Moment hierarchy for the transverse-field Ising ferromagnet on a bond-depleted hyperoctagon lattice, J = (−1, −1, −1, −1), h = 1.2

Spins 1/2 with Pauli matrices X, Y, Z sit on an infinite hyperoctagon lattice with 1/12 of its bonds removed. Its 3D cell has eight sites (A1, A2, B1, B2, C1, C2, D1, D2), and B2(−1,−1,0) is B2 shifted by (−1,−1,0) cells. Each cell's eleven bonds form four symmetry classes:
class 1, J₁ = −1: A1–B1, A1–B2, A2–B1, A2–B2(−1,−1,0) (making chains)
class 2, J₂ = −1: C1–D1, C1–D2, C2–D1, C2–D2(1,1,0) (making chains)
class 3, J₃ = −1: A1–C2(0,0,−1), A2–C1 (making dimers)
class 4, J₄ = −1: B1–B2(0,−1,0) (making dimers)
H = Σ J ZᵢZⱼ − h Σ Xᵢ counts each bond once, with h = 1.2. Bound the ground-state energy per site, e.

Bounds and proved ranges are rounded outwards (lower ends down, upper ends up). Gaps and percentages come from the printed numbers.

Let z₁, z₂, z₃, z₄ be the means of ⟨ZZ⟩ over each class and x(A), x(B), x(C), x(D) those of ⟨X⟩ over each letter's sites. Then e = −0.5 z₁ − 0.5 z₂ − 0.25 z₃ − 0.125 z₄ − 0.3 x(A) − 0.3 x(B) − 0.3 x(C) − 0.3 x(D). A site's X term anticommutes with its half of its bonds, of norm 1.5 at an A site, 1.5 at a B site, 1.5 at a C site and 1 at a D site. Their squares add, so e ≥ −(1/4)√(1.2² + 1.5²) − (1/4)√(1.2² + 1.5²) − (1/4)√(1.2² + 1.5²) − (1/4)√(1.2² + 1²) ≥ −1.8313.

Any state bounds e from above. These repeat a unit along the given cell vectors, perhaps with commuting or disjoint gates on top, so that interval arithmetic can evaluate them on the infinite lattice.
optimized unit | repeated by | e ≤
eight unentangled spins | (1,0,0) (0,1,0) (0,0,1) | −1.6429
eight spins with 11 commuting gates exp(−iθSᶻSᶻ), one a bond, in local axes | (1,0,0) (0,1,0) (0,0,1) | −1.6502
one 16-site cluster | (1,2,0) (1,0,0) (0,0,1) | −1.6490
one 16-site cluster joined by three 4-site gates | (1,2,0) (1,0,0) (0,1,1) | −1.6510

The matrix ⟨P†Q⟩ over any list of operators is positive semidefinite in every state. A ground state averaged over symmetries keeps its energy, so entries can be equated under translations and 4 point operations, and many vanish or coincide by spin symmetries and time reversal. Optimizing over the remaining entries, or moments, is a semidefinite program, whose dual certificate is verified in interval arithmetic. Lists are centred on A1, B1, C1 and D1, with 1 included, and reach is the sum of an operator's sites' distances from the centre, in bonds. For example, with A1, B1, C2(0,0,−1), B2 as sites 0 to 3, the matrix's real part includes
P \ Q | Z₀ | Z₁ | Z₂ | Z₃ | iY₀
Z₀ | 1 | z₁ | z₃ | z₁ | x(A)
Z₁ | z₁ | 1 | ⟨Z₁Z₂⟩ | ⟨Z₁Z₃⟩ | 0
Z₂ | z₃ | ⟨Z₁Z₂⟩ | 1 | ⟨Z₁Z₂⟩ | 0
Z₃ | z₁ | ⟨Z₁Z₃⟩ | ⟨Z₁Z₂⟩ | 1 | 0
iY₀ | x(A) | 0 | 0 | 0 | 1

rung | operators added (how many at each centre) | moments | e ≥ | relative gap to −1.6510 | seconds
1 | X, Y, Z to reach 1 (12+12+12+9); H's own bond strings to reach 1 (3+3+3+2) | 47 | −1.7225 | 4.3% | <0.1
2 | X, Y, Z to reach 2 (30+30+24+21); H's own bond strings to reach 3 (9+9+7+6) | 218 | −1.6893 | 2.3% | <0.1
3 | other Pauli strings on bonds to reach 1 (24+24+24+16) | 393 | −1.6663 | 0.93% | 0.1
4 | products of spins two steps apart to reach 2 (81+81+63+45) | 1078 | −1.6588 | 0.47% | 0.7
5 | three-spin products to reach 2 (81+81+81+27) | 1134 | −1.6571 | 0.37% | 1
6 | X, Y, Z to reach 3 (60+66+48+39); other Pauli strings on bonds to reach 3 (72+72+56+48) | 4351 | −1.6540 | 0.18% | 21
Three-spin products live on connected triples.

Starting from rung 5's −1.6571, each group of operators is either dropped or extended by one shell, and the extensions' gains were used to choose rung 6:
operators | e ≥ if dropped | next reach (how many) | moments | e ≥ if extended
X, Y, Z | −1.6573 | 3 (60+66+48+39) | 3057 | −1.6550
H's own bond strings | −1.6580 | 5 (19+21+15+12) | 1898 | −1.6570
other Pauli strings on bonds | −1.6574 | 3 (72+72+56+48) | 2860 | −1.6554
products of spins two steps apart | −1.6600 | not run | – | –
three-spin products | −1.6588 | not run | – | –
Dropping products of spins two steps apart costs most, 0.0029 or 48% of that rung's gap. Of the extensions that were run, that of X, Y, Z gains most, 0.0021 or 34% of that rung's gap. Adding other Pauli strings on bonds gained 0.023 at first, but only 0.0003 of that is lost by dropping them now.

Rung 6 raises the −1.8313 found by hand to −1.6540, with a separate certificate that isn't printed. So −1.6540 ≤ e ≤ −1.6510, which is 0.0081 to 0.0111 below the unentangled state's −1.6429. Quantum Monte Carlo on 1152 sites at temperature 1/10 gives an uncertified −1.6509 ± 0.0005, which is 0.0001 above the upper bound, but within its error of it. Minimizing and maximizing a mean under rung 5 and e ≤ −1.6510 bounds it too.
symmetry-averaged mean | rung 6, uncertified | best trial state | proved range
z₁ | 0.815 | 0.826 | 0.713 to 0.880
z₂ | 0.733 | 0.735 | 0.623 to 0.822
z₃ | 0.798 | 0.805 | not run
z₄ | 0.816 | 0.828 | not run
x(A) | 0.438 | 0.423 | not run
x(B) | 0.435 | 0.419 | not run
x(C) | 0.468 | 0.460 | not run
x(D) | 0.587 | 0.582 | 0.461 to 0.712
ZZ on A1–A2 (2 steps) | 0.801 | not run | 0.659 to 0.893
ZZ on A1–B1(0,1,0) (2 steps) | 0.803 | not run | 0.682 to 0.876
ZZ on A1–A2(1,0,0) (3 steps) | 0.800 | not run | 0.633 to 0.898
ZZ on A1–B1(1,1,0) (3 steps) | 0.803 | not run | not run
ZZ on A1–D1 (4 steps) | 0.713 | not run | not run

At other values of h, rung 5 and a state with commuting gates, its repeating unit and angles chosen afresh for each row, give these bounds, beside some of the rung's uncertified means:
h | e ≥ | e ≤ | relative gap | x(A) | x(B) | x(C) | x(D) | ZZ on A1–A2
0.45 | −1.4132 | −1.4130 | 0.014% | 0.15 | 0.15 | 0.15 | 0.22 | 0.98
0.7 | −1.4680 | −1.4674 | 0.041% | 0.24 | 0.24 | 0.25 | 0.35 | 0.94
0.95 | −1.5486 | −1.5462 | 0.16% | 0.34 | 0.34 | 0.36 | 0.47 | 0.88
1.45 | −1.7959 | −1.7806 | 0.86% | 0.58 | 0.58 | 0.61 | 0.71 | 0.66
1.7 | −1.9656 | −1.9386 | 1.4% | 0.70 | 0.71 | 0.73 | 0.81 | 0.49
2.2 | −2.3781 | −2.3451 | 1.4% | 0.87 | 0.87 | 0.88 | 0.92 | 0.22